From D towards DQG, one inequality at a time: HNCHOH, (6e, 6o)

The model geometry is planar Cs, with these bond lengths in Å: C–N 1.25; C–O 1.33; N–H1 1.01; C–H2 1.10; O–H3 0.97. Angles: O–C–N 121°, H2–C–N 128°, H1–N–C 116°, H3–O–C 108°. Dihedrals: O–C–N–H1 180°, H3–O–C–N 0°. H is the Coulomb Hamiltonian of 6 electrons in the 6 natural orbitals of a ¹A′ CASSCF/cc-pVDZ solution, with 9 inner orbitals (8 a′, 1 a″) kept full. This finite model is defined by its integrals in double precision, and its lower bounds say nothing about the continuum.

Orbitals (Cs labels; main atomic weights):
1 (a′): σ(C–O); O 2p 60%, C 2p 24%
2 (a′): σ(O–H3); O 2p 64%, H3 1s 28%
3 (a″): π(C–N); N 2p 61%, C 2p 35%
4 (a″): π*(C–N); C 2p 55%, N 2p 39%
5 (a′): σ*(O–H3); H3 1s 57%, O 2p 21%, non-valence 12%
6 (a′): σ*(C–O); C 2p 34%, O 2p 24%, C 2s 20%, non-valence 12%

The determinant Φ with occupations |222000⟩ lies at −168.9262 hartree. E is H's lowest singlet eigenvalue, in millihartree (mEh) from there, and −E will be called the correlation energy. Starting from the D lower bound, how much does each short violated inequality of type Q or G buy?

Energy bounds are rounded outwards (lower ones down, upper ones up). The gaps and percentages that follow come from the printed numbers.

⟨H⟩ is linear in the one- and two-electron density matrices (the moments), so its minimum under conditions that every state obeys is a lower bound, here certified in interval arithmetic. The minimizing moments are called the optimum. With annihilators a, occupations n = a†a and their total N, ⟨B†B⟩ ≥ 0 for any linear combination B of monomials aa (D), a†a† (Q) or a†a (G). The moments are spin-invariant, and obey the sum rules ⟨X(N − 6)⟩ = ⟨XS_z⟩ = 0 for X = 1 or a†a.

Full CI (95 ¹A′ functions) gives a state Ψ with the leading weights |222000⟩ 0.948, |220200⟩ 0.032, |202020⟩ 0.0074, |022002⟩ 0.0055, |112011⟩ 0.0032, |112002⟩ 0.00070 and occupations 1.983, 1.979, 1.933, 0.067, 0.021, 0.018. Ψ proves E ≤ −78.04 and is numerically exact, so a lower bound's gap to that is its own slack. D gives E ≥ −1996.8, a gap of 2459% of the correlation energy, and DQG gives E ≥ −80.88 (3.6%, in 0.2 s). Each step below finds a few monomials that expose a violation in the last optimum, imposes the condition on all their combinations (a small block of its matrix), and minimizes again. Progress is given as a share of the way from D to DQG. Moments are uncertified, and those of the D optimum include the occupations 1.714, 0.945, 2.735, 0.265, 0.192, 0.149.

Step 1. The optimum violates Q on orbital 3 [π(C–N)]. For B = a†₃↑a†₃↓, B†B = (1−n₃↑)(1−n₃↓) = 1 − n₃↑ − n₃↓ + n₃↑n₃↓ has the mean 0.033 in Ψ, but −1.735 in that optimum. Then E ≥ −1537.9, up by 458.9, and 24% of the way.

Step 2. The optimum violates Q on orbital 1 [σ(C–O)]. For B = a†₁↑a†₁↓, B†B = (1−n₁↑)(1−n₁↓) = 1 − n₁↑ − n₁↓ + n₁↑n₁↓ has the mean 0.006 in Ψ, but −1.053 in that optimum. Then E ≥ −1439.0, up by 98.9, and 29% of the way.

Step 3. The optimum violates Q on orbital 2 [σ(O–H3)]. For B = a†₂↑a†₂↓, B†B = (1−n₂↑)(1−n₂↓) = 1 − n₂↑ − n₂↓ + n₂↑n₂↓ has the mean 0.008 in Ψ, but −0.807 in that optimum. Then E ≥ −1378.5, up by 60.5, and 32% of the way.

Step 4. The optimum violates G on orbitals 1 [σ(C–O)] and 2 [σ(O–H3)]. Take B₁ = a†₂↓a₁↓ and B₂ = a†₁↑a₂↑.
rounded mean of | Ψ | after step 3
B₁†B₁ = n₁↓(1−n₂↓) = n₁↓ − n₁↓n₂↓ | 0.010 | −0.166
B₂†B₂ = (1−n₁↑)n₂↑ = n₂↑ − n₁↑n₂↑ | 0.008 | −0.337
B₁†B₂ = a†₁↓a₂↓a†₁↑a₂↑ = a†₁↑a†₁↓a₂↓a₂↑ | 0.001 | −0.976
The last column's −0.337 for B₂ is already impossible, and the cross term makes it worse. For B = B₁ + B₂, ⟨B†B⟩ = −0.166 − 0.337 − 2×0.976 = −2.455, against 0.020 in Ψ. Then E ≥ −1314.1, up by 64.4, and 36% of the way.

Step 5. The optimum violates G on orbitals 1 [σ(C–O)], 2 [σ(O–H3)] and 4 [π*(C–N)]. Take B₁ = a†₂↑a₄↓ and B₂ = a†₁↑a₄↓.
rounded mean of | Ψ | after step 4
B₁†B₁ = (1−n₂↑)n₄↓ = n₄↓ − n₂↑n₄↓ | 0.000 | −0.165
B₂†B₂ = (1−n₁↑)n₄↓ = n₄↓ − n₁↑n₄↓ | 0.000 | −0.198
B₁†B₂ = −n₄↓a†₁↑a₂↑ | 0.000 | 0.807
The last column's −0.198 for B₂ is already impossible, and the cross term makes it worse. For B = B₁ − B₂, ⟨B†B⟩ = −0.165 − 0.198 − 2×0.807 = −1.977, against 0.000 in Ψ. Then E ≥ −1113.7, up by 200.4, and 46% of the way.

Step 6. The optimum violates G on orbitals 1 [σ(C–O)], 2 [σ(O–H3)] and 3 [π(C–N)]. Take B₁ = a†₂↑a₃↓ and B₂ = a†₁↑a₃↓.
rounded mean of | Ψ | after step 5
B₁†B₁ = (1−n₂↑)n₃↓ = n₃↓ − n₂↑n₃↓ | 0.010 | 0.077
B₂†B₂ = (1−n₁↑)n₃↓ = n₃↓ − n₁↑n₃↓ | 0.008 | −0.179
B₁†B₂ = −n₃↓a†₁↑a₂↑ | 0.000 | 0.580
The last column's −0.179 for B₂ is already impossible, and the cross term makes it worse. For B = B₁ − B₂, ⟨B†B⟩ = 0.077 − 0.179 − 2×0.580 = −1.262, against 0.018 in Ψ. Then E ≥ −1021.0, up by 92.7, and 51% of the way.

Step 7. The optimum violates Q on orbitals 1 [σ(C–O)] and 3 [π(C–N)]. Take B₁ = a†₁↑a†₁↓ and B₂ = a†₃↑a†₃↓.
rounded mean of | Ψ | after step 6
B₁†B₁ = (1−n₁↑)(1−n₁↓) = 1 − n₁↑ − n₁↓ + n₁↑n₁↓ | 0.006 | 0.057
B₂†B₂ = (1−n₃↑)(1−n₃↓) = 1 − n₃↑ − n₃↓ + n₃↑n₃↓ | 0.033 | 0.000
B₁†B₂ = a₁↓a₁↑a†₃↑a†₃↓ = a†₃↑a†₃↓a₁↓a₁↑ | 0.001 | −0.480
In the last column B₂ has a mean square of about zero, which by Cauchy–Schwarz leaves no room for such a cross term. For B = B₁ + B₂, ⟨B†B⟩ = 0.057 + 0.000 − 2×0.480 = −0.903, against 0.041 in Ψ. Then E ≥ −1020.4, up by 0.6, and 51% of the way.

Step 8. The optimum violates Q on orbitals 2 [σ(O–H3)] and 3 [π(C–N)]. Take B₁ = a†₃↑a†₃↓ and B₂ = a†₂↑a†₂↓.
rounded mean of | Ψ | after step 7
B₁†B₁ = (1−n₃↑)(1−n₃↓) = 1 − n₃↑ − n₃↓ + n₃↑n₃↓ | 0.033 | 0.000
B₂†B₂ = (1−n₂↑)(1−n₂↓) = 1 − n₂↑ − n₂↓ + n₂↑n₂↓ | 0.008 | 0.000
B₁†B₂ = a₃↓a₃↑a†₂↑a†₂↓ = a†₂↑a†₂↓a₃↓a₃↑ | 0.000 | −0.502
In the last column B₁ has a mean square of about zero, which by Cauchy–Schwarz leaves no room for such a cross term. For B = B₁ + B₂, ⟨B†B⟩ = 0.000 + 0.000 − 2×0.502 = −1.004, against 0.041 in Ψ. Then E ≥ −1020.0, up by 0.4, and 51% of the way.

Step 9. The optimum violates Q on orbitals 3 [π(C–N)] and 4 [π*(C–N)]. Take B₁ = a†₃↑a†₃↓ and B₂ = a†₃↑a†₄↓.
rounded mean of | Ψ | after step 8
B₁†B₁ = (1−n₃↑)(1−n₃↓) = 1 − n₃↑ − n₃↓ + n₃↑n₃↓ | 0.033 | 0.000
B₂†B₂ = (1−n₃↑)(1−n₄↓) = 1 − n₃↑ − n₄↓ + n₃↑n₄↓ | 0.000 | −0.005
B₁†B₂ = −(1 − n₃↑)a†₄↓a₃↓ | 0.000 | 0.409
The last column's −0.005 for B₂ is already impossible, and the cross term makes it worse. For B = B₁ − B₂, ⟨B†B⟩ = 0.000 − 0.005 − 2×0.409 = −0.823, against 0.033 in Ψ. Then E ≥ −875.2, up by 144.8, and 59% of the way.

Step 10. The optimum violates G on orbitals 1 [σ(C–O)] and 2 [σ(O–H3)]. Take B₁ = a†₁↑a₁↓ and B₂ = a†₂↑a₁↓.
rounded mean of | Ψ | after step 9
B₁†B₁ = (1−n₁↑)n₁↓ = n₁↓ − n₁↑n₁↓ | 0.002 | 0.076
B₂†B₂ = n₁↓(1−n₂↑) = n₁↓ − n₁↓n₂↑ | 0.009 | −0.031
B₁†B₂ = −n₁↓a†₂↑a₁↑ | −0.001 | 0.542
The last column's −0.031 for B₂ is already impossible, and the cross term makes it worse. For B = B₁ − B₂, ⟨B†B⟩ = 0.076 − 0.031 − 2×0.542 = −1.039, against 0.013 in Ψ. Then E ≥ −790.9, up by 84.3, and 63% of the way.

Some later steps, taken in the same way:
step | type | the block's lowest eigenvalue | E ≥ | of the way | gap over −E
15 | G | −0.35 | −650.3 | 70% | 733%
20 | G | −0.19 | −570.6 | 74% | 631%
30 | G | −0.099 | −409.6 | 83% | 425%
40 | Q | −0.048 | −352.8 | 86% | 352%

At step 10, withdrawing the block of step 1, 2, 3, 4, 5, 6, 7, 8, 9 or 10 would cost under 0.1, under 0.1, under 0.1, 77.0, 104.6, 117.7, under 0.1, 0.4, 199.4 or 84.3 mEh. After step 40, the whole matrices still have an eigenvalue of −0.32 in Q and −0.84 in G.